Intermediate Hamiltonians for an ion with a frozen exponential core

In the continuum in three dimensions, H = −½∇² + V(r) in atomic units, with V(r) = −3/r − 2(1/r + 3)e^(−6r). Bound the lowest level E with ℓ = 0 and with ℓ = 1, by splitting off a solvable Coulomb Hamiltonian H₀ and projecting the rest on N functions. Errors, in brackets, are relative to the binding energy.

Bounds are rounded outwards (lower ones down, upper ones up), and the Sturmians' κ and Z in the safe direction. Errors come from the printed numbers.

Write H = H₀ + W with W > 0. By Cauchy–Schwarz, W ≥ Σ|i⟩(B⁻¹)ᵢⱼ⟨j| for any N functions, where Bᵢⱼ = ⟨i|1/W|j⟩. Bazley takes H₀'s lowest eigenstates, so the levels are bounded below by those of an N×N matrix, but capped at the first level of H₀ that is left out. Ritz's upper bound uses ⟨i|W|j⟩ in place of B⁻¹. Integrals and eigenvalues are enclosed in interval arithmetic, and errors are measured from the middle of a validated node count's interval. The tables give that matrix's lowest eigenvalue, the cap, and the resulting bounds.

For ℓ = 0, −7.9356593 < E < −7.9356592, and the next level is between −1.3964 and −1.3963. The base potential −5/r leaves W = 2/r + (−2/r − 6)e^(−6r). H₀'s levels begin −12.5, −25/8 and −25/18, and its first two reduced radial functions are r e^(−5r) and (1 − 5r/2)r e^(−5r/2). In the first, ⟨1/W⟩ ≈ 0.226218, whose inverse 4.42051 replaces ⟨W⟩ = 1185/256 ≈ 4.62891. For N = 2, with normalized functions, B ≈ [[0.226218, −0.0405681], [−0.0405681, 0.610004]] and B⁻¹ ≈ [[4.47387, 0.297533], [0.297533, 1.65912]].
N | matrix's lowest | cap | lower | Ritz | lower, next level
1 | −8.079 | −25/8 | −8.08 (1.8%) | −7.871 (0.81%) | −3.13 (124%)
2 | −8.040 | −25/18 | −8.04 (1.3%) | −7.906 (0.37%) | −1.453 (4.1%)
3 | −8.0306 | −25/32 | −8.031 (1.2%) | −7.912 (0.30%) | −1.448 (3.7%)
4 | −8.0271 | −0.5 | −8.028 (1.2%) | −7.914 (0.27%) | −1.443 (3.3%)
6 | −8.0244 | −25/98 | −8.025 (1.1%) | −7.915 (0.26%) | −1.440 (3.1%)

Bound Coulomb states are not complete, but the Sturmians Sₙ, which are r e^(−κr) times Laguerre polynomials orthonormal in the weight 1/r, are. With a base −Z/r, they make H₀ + ½κ² diagonal, with entries κ(n + 1) − Z for n = 0, 1, …. Projecting W on Sₙ/r then proves E ≥ −½κ² if that diagonal plus B⁻¹ is positive, and no omitted entry is negative. Any Z ≥ 5 keeps W positive, and Z is taken about as large as the omitted entries allow. The Ritz column uses its own κ, at which −½κ² is its result. For N = 1, κ = 3.994 and Z = 7.9 give the entries −3.906 and 0.088, and B⁻¹ ≈ 3.906017 lifts the first to 0.000017. For N = 2, κ = 3.98443 and Z = 11.9 give the entries −7.91557, −3.93114 and 0.05329. Then B ≈ [[0.125958064, 0.00706469912], [0.00706469912, 0.121333993]], and the sum [[0.0495923, −0.463773], [−0.463773, 4.33758]] has determinant 0.000025.
N | κ | Z | lower | Sturmian Ritz | time
1 | 3.994 | 7.9 | −7.977 (0.52%) | −7.68 (3.2%) | 70 ms
2 | 3.98443 | 11.9 | −7.9379 (0.028%) | −7.904 (0.40%) | 0.2 s
3 | 3.984 | 15 | −7.93613 (0.0059%) | −7.9320 (0.046%) | 0.3 s
4 | 3.9838897 | 19 | −7.935689 (0.00037%) | −7.93529 (0.0047%) | 0.5 s
From below, one Sturmian beats the best result with six bound states.

For ℓ = 1, −1.1771675 < E < −1.1771674, and the next level is between −0.51626 and −0.51625. With the base −5/r, H₀'s levels begin −25/8, −25/18 and −25/32, and its first two reduced radial functions are r²e^(−5r/2) and (1 − 5r/6)r²e^(−5r/3). In the first, ⟨1/W⟩ ≈ 0.513576, whose inverse 1.947131 replaces ⟨W⟩ = 366690/161051 ≈ 2.27686. For N = 2, with normalized functions, B ≈ [[0.5135760, −0.1705910], [−0.1705910, 1.253248]] and B⁻¹ ≈ [[2.03934, 0.277593], [0.277593, 0.835712]].
N | matrix's lowest | cap | lower | Ritz | lower, next level
1 | −1.177869 | −25/18 | −1.39 (18%) | −0.84 (29%) | −1.389 (169%)
2 | −1.2041 | −25/32 | −1.205 (2.4%) | −1.151 (2.2%) | −0.782 (51%)
3 | −1.2021 | −0.5 | −1.203 (2.2%) | −1.158 (1.6%) | −0.5261 (1.9%)
4 | −1.2010 | −25/72 | −1.201 (2.0%) | −1.161 (1.4%) | −0.5261 (1.9%)
6 | −1.1999 | −25/128 | −1.200 (1.9%) | −1.163 (1.2%) | −0.5259 (1.9%)
The cap sets the lower bound on E at N = 1.

The deeper base −12/r, tuned for N = 6, has the levels −18, −8 and −4.5. In its lowest state, ⟨1/W⟩ ≈ 0.0482256, whose inverse 20.7359 replaces ⟨W⟩ = 2027/81 ≈ 25.0247. For N = 2, with normalized functions, B ≈ [[0.04822559, −0.01591030], [−0.01591030, 0.1162343]] and B⁻¹ ≈ [[21.7166, 2.97259], [2.97259, 9.01020]].
N | matrix's lowest | cap | lower | Ritz | lower, next level
1 | 2.736 | −8 | −8.00 (580%) | 7.03 (697%) | −8.00 (1450%)
2 | −0.903 | −4.5 | −4.50 (282%) | −0.74 (37%) | −4.50 (772%)
3 | −1.17095 | −2.88 | −2.88 (145%) | −1.153 (2.1%) | −2.88 (458%)
4 | −1.18067 | −2 | −2.00 (70%) | −1.1734 (0.32%) | −2.00 (287%)
6 | −1.18070 | −9/8 | −1.1807 (0.30%) | −1.1735 (0.31%) | −1.125 (118%)
The cap sets the lower bound on E at N = 1, 2, 3 and 4.

With Sturmians, the entries are κ(n + 2) − Z. For N = 1, κ = 1.67 and Z = 5 give the entries −1.66 and 0.01, and B⁻¹ ≈ 1.90467 lifts the first to 0.24. For N = 2, κ = 1.5359 and Z = 6.1 give the entries −3.0282, −1.4923 and 0.0436. Then B ≈ [[0.32995809, 0.0093600320], [0.0093600320, 0.33547129]], and the sum [[0.00488856, −0.0846266], [−0.0846266, 1.49094]] has determinant 0.00013.
N | κ | Z | lower | Sturmian Ritz | time
1 | 1.67 | 5 | −1.40 (19%) | −1.1707 (0.55%) | 0.1 s
2 | 1.5359 | 6.1 | −1.1795 (0.20%) | −1.1738 (0.29%) | 0.3 s
3 | 1.53483 | 7.6 | −1.17786 (0.059%) | −1.1753 (0.16%) | 0.4 s
4 | 1.53453 | 9.2 | −1.17740 (0.020%) | −1.17628 (0.075%) | 0.5 s
6 | 1.534403 | 12.2 | −1.177197 (0.0025%) | −1.17696 (0.018%) | 1 s
From below, two Sturmians beat the best result with six bound states.